Free energy of the six-state Potts ferromagnet on the honeycomb lattice

The infinite honeycomb lattice has sites A and B in each cell (x,y). The bonds are A–B, A–B(−1,0), A–B(0,−1) and their translates, where a bare letter means cell 0. Each site has one of the colours a, b, c, d, e, f, and δᵢⱼ is 1 for equal colours and 0 otherwise. The Boltzmann weight has a factor 5^δᵢⱼ for each bond. Z sums these weights on a box of N sites with free boundaries. Bound p = lim (ln Z)/N, which is −βf per site.

Bounds are rounded outwards (lower ones down, upper ones up). Gaps and percentages come from the printed numbers.

Give the states a, b, c, d, e, f independent probabilities (1/89, 84/89, 1/89, 1/89, 1/89, 1/89) on every site. By Gibbs–Bogoliubov, p is at least any state's entropy plus its mean log weight, here 0.30674 + 1.33714 ln 5, so p ≥ 2.4587.

Order the sites by y, then x, then letter, and write the weight as a product of one factor W per site, which depends on that site and on a few earlier ones, its shield. Summing over the last site turns its W into a number R(shield), and so on backwards, so each site multiplies Z by between min R and max R. Moving a positive factor from some sites in one W to their translates in another leaves p unchanged, and can make R more even. Each site is numbered 0, and its shield 1, 2, … is the first k of its list, but always includes those before the semicolon, with which it interacts.
A: B(−1,0), B(0,−1); B(1,−1), B(2,−1), B(3,−1), B(−2,0), B(4,−1)
B: A; B(1,−1), B(−1,0), B(2,−1), B(3,−1), B(−2,0), B(4,−1)
Shield states are listed up to permuting the colours.

With nothing moved, only the sites that interact with site 0 matter.
A: W = 5^(δ₀₁ + δ₀₂), so R(aa) = 25 + 5 = 30, R(ab) = 2×5 + 4 = 14.
B: W = 5^δ₀₁, and R = 5 + 5 = 10 always.
Hence 14 × 10 ≤ e^(2p) ≤ 30 × 10, and 2.470 ≤ p ≤ 2.852.

At k = 2, move factors from 1,2 of A to 0,2 of B.
A: W = 5^(δ₀₁ + δ₀₂) · (6/13)^δ₁₂, so R(aa) = 150/13 + 5×6/13 = 180/13, R(ab) = 2×5 + 4 = 14.
B: W = 5^δ₀₁ · (13/6)^δ₀₂, so R(aa) = 65/6 + 5 = 95/6, R(ab) = 5 + 13/6 + 4 = 67/6.
Hence 180/13 × 67/6 ≤ e^(2p) ≤ 14 × 95/6, and 2.520 ≤ p ≤ 2.701.

At k = 3, move factors from 1,2 of A to 0,2 of B; 2,3 of A to 3,0 of B; 1,2 of B to 0,3 of A and 1,3 of B to 0,1 of A.
A: W = 5^(δ₀₁ + δ₀₂) · (4/9)^δ₁₂ · (6/7)^δ₂₃ · (13/9)^δ₀₃ · (14/13)^δ₀₁, so R(aaa) = 14.815 + 5×0.381 = 16.72, R(aab) = 11.9658 + 0.6420 + 4×0.4444 ≈ 14.39, R(aba) = 7.78 + 5.00 + 4 = 16.78, R(abb) = 4.615 + 6.190 + 4×0.857 ≈ 14.23, R(abc) = 5.385 + 5.000 + 1.444 + 3 ≈ 14.83.
B: W = 5^δ₀₁ · (9/4)^δ₀₂ · (7/6)^δ₀₃ · (9/13)^δ₁₂ · (13/14)^δ₁₃, so R(aaa) = 135/16 + 5×9/14 = 1305/112, R(aab) = 405/52 + 21/26 + 4×9/13 = 591/52, R(aba) = 65/12 + 117/56 + 4×13/14 = 1885/168, R(abb) = 5 + 21/8 + 4 = 93/8, R(abc) = 5 + 9/4 + 7/6 + 3 = 137/12.
Hence, rounding outwards, 14.23 × 1885/168 ≤ e^(2p) ≤ 16.78 × 1305/112, and 2.536 ≤ p ≤ 2.638.

At k = 4, move factors from 1,2 of A to 0,2 of B; 1,3 of A to 0,4 of B; 2,3 of A to 3,0 of B; 1,2 of B to 0,3 of A; 1,3 of B to 0,1 of A and 1,4 of B to 0,4 of A.
A: W = 5^(δ₀₁ + δ₀₂) · (4/9)^δ₁₂ · (11/13)^δ₁₃ · (6/7)^δ₂₃ · (19/13)^δ₀₃ · (13/12)^δ₀₁ · (16/15)^δ₀₄, so R(aaaa) = 15.22, R(aaab) = 14.39, R(aaba) = 12.840 + 0.650 + 4×0.444 ≈ 15.27, R(aabb) = 14.51, R(aabc) = 14.49, R(abaa) = 14.76, R(abab) = 14.60, R(abac) = 6.699 + 4.231 + 0.903 + 3×0.846 ≈ 14.37, R(abba) = 14.64, R(abbb) = 14.75, R(abbc) = 14.39, R(abca) = 15.24, R(abcb) = 15.21, R(abcc) = 14.98, R(abcd) = 14.94.
B: W = 5^δ₀₁ · (9/4)^δ₀₂ · (13/11)^δ₀₄ · (7/6)^δ₀₃ · (13/19)^δ₁₂ · (12/13)^δ₁₃ · (15/16)^δ₁₄, so R(aaaa) = 9.184 + 5×0.592 ≈ 12.14, R(aaab) = 11.56, R(aaba) = 11.84, R(aabb) = 11.38, R(aabc) = 11.36, R(abaa) = 11.37, R(abab) = 11.53, R(abac) = 5.385 + 2.077 + 1.091 + 3×0.923 ≈ 11.32, R(abba) = 11.75, R(abbb) = 12.10, R(abbc) = 11.81, R(abca) = 11.56, R(abcb) = 11.83, R(abcc) = 11.63, R(abcd) = 11.60.
Hence, rounding outwards, 14.37 × 11.32 ≤ e^(2p) ≤ 15.27 × 12.15, and 2.545 ≤ p ≤ 2.612.

Next, arbitrary moved factors are optimized for each side separately, the lower one by a local search. The upper bound is then the Markov entropy decomposition, which replaces the entropy per site by that of a site given its shield. Gaps are relative to Δ = p − 2.1941, the gain over uniformly random states, which is 0.377 at the midpoint of the best bounds.
k | shield states | p ≥ | p ≤ | gap/Δ | time
1 | 3 | 2.489 | 2.852 | 96% | 0.2 s
2 | 4 | 2.524 | 2.697 | 46% | 0.2 s
3 | 10 | 2.551 | 2.637 | 23% | 0.2 s
4 | 30 | 2.563 | 2.589 | 6.9% | 0.4 s
5 | 104 | 2.564 | 2.586 | 5.8% | 0.9 s
6 | 406 | 2.5683 | 2.5758 | 2.0% | 6 s
7 | 1,752 | 2.5687 | 2.5740 | 1.4% | 4 s

Adding B(2,−1) for A and B(2,−1) for B at k = 4 divides the gap by 3.3, while adding B(3,−1) for A and B(3,−1) for B at k = 5 removes 15% of it. The Bethe approximation, 2.5580, lies 2.8% of Δ below the best lower bound. At k = 6, the upper bound is 2.852 with nothing moved, no better with one-site factors, 2.5867 with pairs, 2.5764 with triples and 2.5758 with four-site factors, as with all factors.

The local distribution that attains the k = 7 upper bound has, uncertified, ⟨δᵢⱼ⟩ = 0.564, against 0.891 in the product state. With the weight 5^(δᵢⱼ) changed to w^(δᵢⱼ), the bounds on p are these.
w | product state ≥ | k = 6 ≥ | k = 6 ≤
2 | 1.965 | 2.02300659 | 2.02300725
3 | 2.066 | 2.223885 | 2.223958
4 | 2.176 | 2.4033 | 2.4045
5 | 2.458 | 2.5683 | 2.5758
6 | 2.712 | 2.725 | 2.757
8 | 3.129 | 3.1325 | 3.1364
15 | 4.063 | 4.06376 | 4.06388